A local energy with a node for a Coulomb-plus-quadratic potential on the half-line

(a) A particle on the half-line x > 0, with ψ(0) = 0, has H = −d²/dx² + V with V = 4x² − 2/x (ħ²/2m = 1). E₀ < E₁ < … are its levels. Bound the excited level E₁.
(b) As in (a), with V = 4x² − 6/x.
(c) As in (a), with V = 4x² − 16/x.

Bounds are rounded outwards (lower ones down, upper ones up). Gaps and percentages come from the rounded numbers as printed.

(a) Writing ψ = xf(x) makes f a radial function in 3 dimensions, with ∇²f = f″ + 2f′/x and weight x².

Let ξ = P exp(−∫W dx) have one node in x > 0. States that vanish at ξ's node form a subspace of codimension one, on which Barta's argument works on each side, so E₁ ≥ inf U with U = Hξ/ξ = V + div W − W² + (2WP′ − ∇²P)/P and div W = W′ + 2W/x. W is chosen to cancel the pole, and primes mean d/dx.

Take P = x − 3/4 and W = 2x − 1/6. Then
  2WP′ − ∇²P = 4x − 1/3 − 2/x = (4 + 8/(3x))(x − 3/4)
  V + div W − W² = 2x/3 + 215/36 − 7/(3x)
  U = 2x/3 + 359/36 + 1/(3x)
  x(U − 1963/180) = 2x²/3 − 14x/15 + 1/3 = (2/3)(x − 7/10)² + 1/150 ≥ 0
so E₁ ≥ 1963/180 > 10.90.

Upper bound. The eigenvalues of H on any two-dimensional subspace, its Ritz values, lie above E₀ and E₁ in turn. Take φ = x e^(−3x) and the orthogonal χ = (x − 5/6)φ. Matrix elements are taken as (g, Hh) = ∫(g′h′ + Vgh). Averaging over the normalized φ², ⟨xⁿ⁺¹⟩/⟨xⁿ⟩ = (n + 5)/6, so ⟨1/x²⟩ = 3, ⟨1/x⟩ = 3/2, ⟨x⟩ = 5/6, ⟨x²⟩ = 5/6, ⟨x³⟩ = 35/36 and ⟨x⁴⟩ = 35/27. Then
  (φ, Hφ) = ⟨4x² + 9 − 8/x + 1/x²⟩ = 10/3 + 9 − 12 + 3 = 10/3
  (φ, Hχ) = ⟨4x³ − 10x²/3 + 9x − 37/2 + 26/(3x) − 5/(6x²)⟩ = 35/9 − 25/9 + 15/2 − 37/2 + 13 − 5/2 = 11/18
  (χ, Hχ) = ⟨4x⁴ − 20x³/3 + 106x²/9 − 29x + 343/12 − 80/(9x) + 25/(36x²)⟩ = 140/27 − 175/27 + 265/27 − 145/6 + 343/12 − 40/3 + 25/12 = 91/54
  ‖χ‖² = ⟨x² − 5x/3 + 25/36⟩ = 5/6 − 25/18 + 25/36 = 5/36
The Ritz values solve (E − 10/3)(E − 182/15) = 121/45, so E₀ ≤ 116/15 − √((22/5)² + 121/45) < 3.04 and E₁ ≤ 116/15 + √((22/5)² + 121/45) < 12.43.

So 10.90 ≤ E₁ ≤ 12.43, a gap of 17% of the spacing E₁ − E₀ (8.77). Numerically (uncertified) E₁ ≈ 11.219. On the same scale the lower bound misses it by 3.6%, and the upper by 14%.

(b) Take P = x − 1/2 and W = 2. Then
  2WP′ − ∇²P = 4 − 2/x = (4/x)(x − 1/2)
  V + div W − W² = 4x² − 4 − 2/x
  U = 4x² − 4 + 2/x
  x(U − 11/16) = 4x³ − 75x/16 + 2 = (x − 5/8)²(4x + 5) + 3/64 ≥ 0
so E₁ ≥ 11/16 > 0.68.

Upper bound. Take φ = √x·e^(−7x/2) and the orthogonal χ = (x − 4/7)φ. Averaging over the normalized φ², ⟨xⁿ⁺¹⟩/⟨xⁿ⟩ = (n + 4)/7, so ⟨1/x²⟩ = 49/6, ⟨1/x⟩ = 7/3, ⟨x⟩ = 4/7, ⟨x²⟩ = 20/49, ⟨x³⟩ = 120/343 and ⟨x⁴⟩ = 120/343. Then
  (φ, Hφ) = ⟨4x² + 49/4 − 19/(2x) + 1/(4x²)⟩ = 80/49 + 49/4 − 133/6 + 49/24 = −2447/392
  (φ, Hχ) = ⟨4x³ − 16x²/7 + 49x/4 − 20 + 173/(28x) − 1/(7x²)⟩ = 480/343 − 320/343 + 7 − 20 + 173/12 − 7/6 = 983/1372
  (χ, Hχ) = ⟨4x⁴ − 32x³/7 + 2657x²/196 − 61x/2 + 591/28 − 194/(49x) + 4/(49x²)⟩ = 480/343 − 3840/2401 + 13285/2401 − 122/7 + 591/28 − 194/21 + 2/3 = 4229/9604
  ‖χ‖² = ⟨x² − 8x/7 + 16/49⟩ = 20/49 − 32/49 + 16/49 = 4/49
The Ritz values solve (E + 2447/392)(E − 4229/784) = 966289/153664, so E₀ ≤ −95/224 − √((9123/1568)² + 966289/153664) < −6.75 and E₁ ≤ −95/224 + √((9123/1568)² + 966289/153664) < 5.92.

So 0.68 ≤ E₁ ≤ 5.92, a gap of 41% of the spacing E₁ − E₀ (12.9). Numerically (uncertified) E₁ ≈ 5.053. On the same scale the lower bound misses it by 34%, and the upper by 6.7%.

(c) Take P = x − 9/40 and W = 40/9. Then
  2WP′ − ∇²P = 80/9 − 2/x = (80/(9x))(x − 9/40)
  V + div W − W² = 4x² − 1600/81 − 64/(9x)
  U = 4x² − 1600/81 + 16/(9x)
  x(U + 31/2) = 4x³ − 689x/162 + 16/9 = 4x(x − 1/2)² + 4(x − 2/3)² + 13x/162 ≥ 0
so E₁ ≥ −31/2 = −15.5.

Upper bound. Take φ = e^(−9x/2) and the orthogonal χ = (x − 1/3)φ. Averaging over the normalized φ², ⟨xⁿ⁺¹⟩/⟨xⁿ⟩ = (n + 3)/9, so ⟨1/x⟩ = 9/2, ⟨x⟩ = 1/3, ⟨x²⟩ = 4/27, ⟨x³⟩ = 20/243 and ⟨x⁴⟩ = 40/729. Then
  (φ, Hφ) = ⟨4x² + 81/4 − 16/x⟩ = 16/27 + 81/4 − 72 = −5525/108
  (φ, Hχ) = ⟨4x³ − 4x²/3 + 81x/4 − 109/4 + 16/(3x)⟩ = 80/243 − 16/81 + 27/4 − 109/4 + 24 = 1765/486
  (χ, Hχ) = ⟨4x⁴ − 8x³/3 + 745x²/36 − 77x/2 + 203/12 − 16/(9x)⟩ = 160/729 − 160/729 + 745/243 − 77/6 + 203/12 − 8 = −827/972
  ‖χ‖² = ⟨x² − 2x/3 + 1/9⟩ = 4/27 − 2/9 + 1/9 = 1/27
The Ritz values solve (E + 5525/108)(E + 827/36) = 3115225/8748, so E₀ ≤ −4003/108 − √((761/54)² + 3115225/8748) < −60.61 and E₁ ≤ −4003/108 + √((761/54)² + 3115225/8748) < −13.51.

So −15.50 ≤ E₁ ≤ −13.51, a gap of 4.0% of the spacing E₁ − E₀ (50.1). Numerically (uncertified) E₁ ≈ −13.672. On the same scale the lower bound misses it by 3.6%, and the upper by 0.32%.